Consistent marginals for the spin-½ Heisenberg chain with a field along x

Each site n ∈ ℤ has a spin Sₙ of length ½ (ħ = 1), and

H = Σₙ [Sₙ·Sₙ₊₁ − Sˣₙ].

Bound the ground-state energy per site, e, by requiring a cluster's density matrix to look translation invariant.

Gaps and percentages come from the printed, rounded numbers.

On S₁…S₄, sharing each term equally among its copies gives

K = (1/3) (S₁·S₂ + S₂·S₃ + S₃·S₄) − (1/4) (Sˣ₁ + Sˣ₂ + Sˣ₃ + Sˣ₄),

whose translates add up to H. The lowest of the 16 levels of K is −(2 + √2)/6 ≈ −0.56904. So e ≥ −0.5691 (bounds are verified and rounded outwards). Averaged over translations, the true state has the same reduced density matrix (marginal) on S₁S₂S₃ and S₂S₃S₄, and minimizing ⟨K⟩ under that condition raises the bound to −0.5338. To see what matters, each row below requires one more operator to have the same mean on all its copies in the cluster. Each was picked for its gain and simplicity, from up to 13 tried at that step. Any last rows that gained almost nothing are left out.

operator | copies' means in the previous optimal density matrix | e ≥ | part of the full gain so far
Sˣₙ | 0.43, 0.07, 0.07, 0.43 | −0.5432 | 73%
Sₙ·Sₙ₊₁ | −0.55, −0.32, −0.55 | −0.5340 | 99%

The multipliers of these conditions add terms that cancel between translates. Rounded, they give the certificate

K′ = 0.28 S₁·S₂ + 0.44 S₂·S₃ + 0.28 S₃·S₄ − 0.13 Sˣ₁ − 0.37 Sˣ₂ − 0.37 Sˣ₃ − 0.13 Sˣ₄.

The lowest of the 16 levels of K′ is −0.5357. So e ≥ −0.5357. The last row's −0.5340 uses the multipliers before rounding, and the full −0.5338 uses all the conditions, in separate certificates.

On S₁…S₆, equal shares give −0.5671, and equal marginals on S₁…S₅ and S₂…S₆ give −0.5203.

operator | copies' means in the previous optimal density matrix | e ≥ | part of the full gain so far
Sˣₙ | 0.36, −0.06, 0.20, 0.20, −0.06, 0.36 | −0.5313 | 76%
Sₙ·Sₙ₊₁ | −0.43, −0.37, −0.33, −0.37, −0.43 | −0.5217 | 97%

Rounded, the multipliers of these conditions give

K″ = 0.1 S₁·S₂ + 0.24 S₂·S₃ + 0.32 S₃·S₄ + 0.24 S₄·S₅ + 0.1 S₅·S₆ − 0.03 Sˣ₁ − 0.17 Sˣ₂ − 0.3 Sˣ₃ − 0.3 Sˣ₄ − 0.17 Sˣ₅ − 0.03 Sˣ₆.

The lowest of the 64 levels of K″ is −0.5225001. So e ≥ −0.52251. The last row's −0.5217 uses the multipliers before rounding, and the full −0.5203 uses all the conditions, in separate certificates.

Matrix-product states of bond dimension χ give e ≤ −0.495 (χ = 2), −0.503 (χ = 4), −0.504 (χ = 8) and −0.505 (χ = 16 to 32). The best product state found has −0.375, so the correlation energy is about 0.130. The table's three lower bounds impose no condition, equal means for the terms of H, and equal marginals. The gap from the third to −0.505 is given relative to the correlation energy.

cluster | states | no condition | terms of H | marginals | gap | time
S₁S₂ | 4 | −0.75 | −0.75 | −0.75 | 188% | 0.01 s
S₁S₂S₃ | 8 | −2/3 | −7/12 | −7/12 | 60% | 0.01 s
S₁…S₄ | 16 | −0.5691 | −0.5340 | −0.5338 | 22% | 0.01 s
S₁…S₅ | 32 | −0.582 | −0.5331 | −0.533 | 22% | 0.02 s
S₁…S₆ | 64 | −0.5671 | −0.5217 | −0.5203 | 12% | 0.08 s
S₁…S₇ | 128 | −0.545 | −0.517 | −0.517 | 9.2% | 2 s

Hence −0.517 ≤ e ≤ −0.505. The lower bound comes from the marginals on S₁…S₇, by a separate certificate that is not printed. On S₁…S₇, operators outside H add nothing to the digits of −0.517.

uncertified mean | optimum on 4 spins | on 7 | trial state
Sₙ·Sₙ₊₁ | −0.414 | −0.391 | −0.373
Sˣₙ | 0.120 | 0.125 | 0.132

The optimum has entropy 1.00 bits on S₁…S₄ but 1.25 on S₁S₂S₃, a drop that no translation-invariant state can have. On S₁…S₇ the drop is 0.34 bits.

With coefficient g on O = Sˣₙ, equal marginals within S₁…S₆ and freshly optimized trial states with χ ≤ 16 give:

g | e ≥ | e ≤ | product state | gap | ⟨O⟩ at the optimum | in the trial state
−0.25 | −0.468 | −0.446 | −0.258 | 12% | 0.000 | 0.029
−0.5 | −0.474 | −0.457 | −0.281 | 9.7% | 0.057 | 0.060
−1 | −0.5203 | −0.505 | −0.375 | 12% | 0.148 | 0.132
−1.5 | −0.605 | −0.593 | −0.531 | 19% | 0.201 | 0.229
−2 | −0.750001 | −0.749999 | −0.750000 | too little correlation energy | 0.392 | 0.500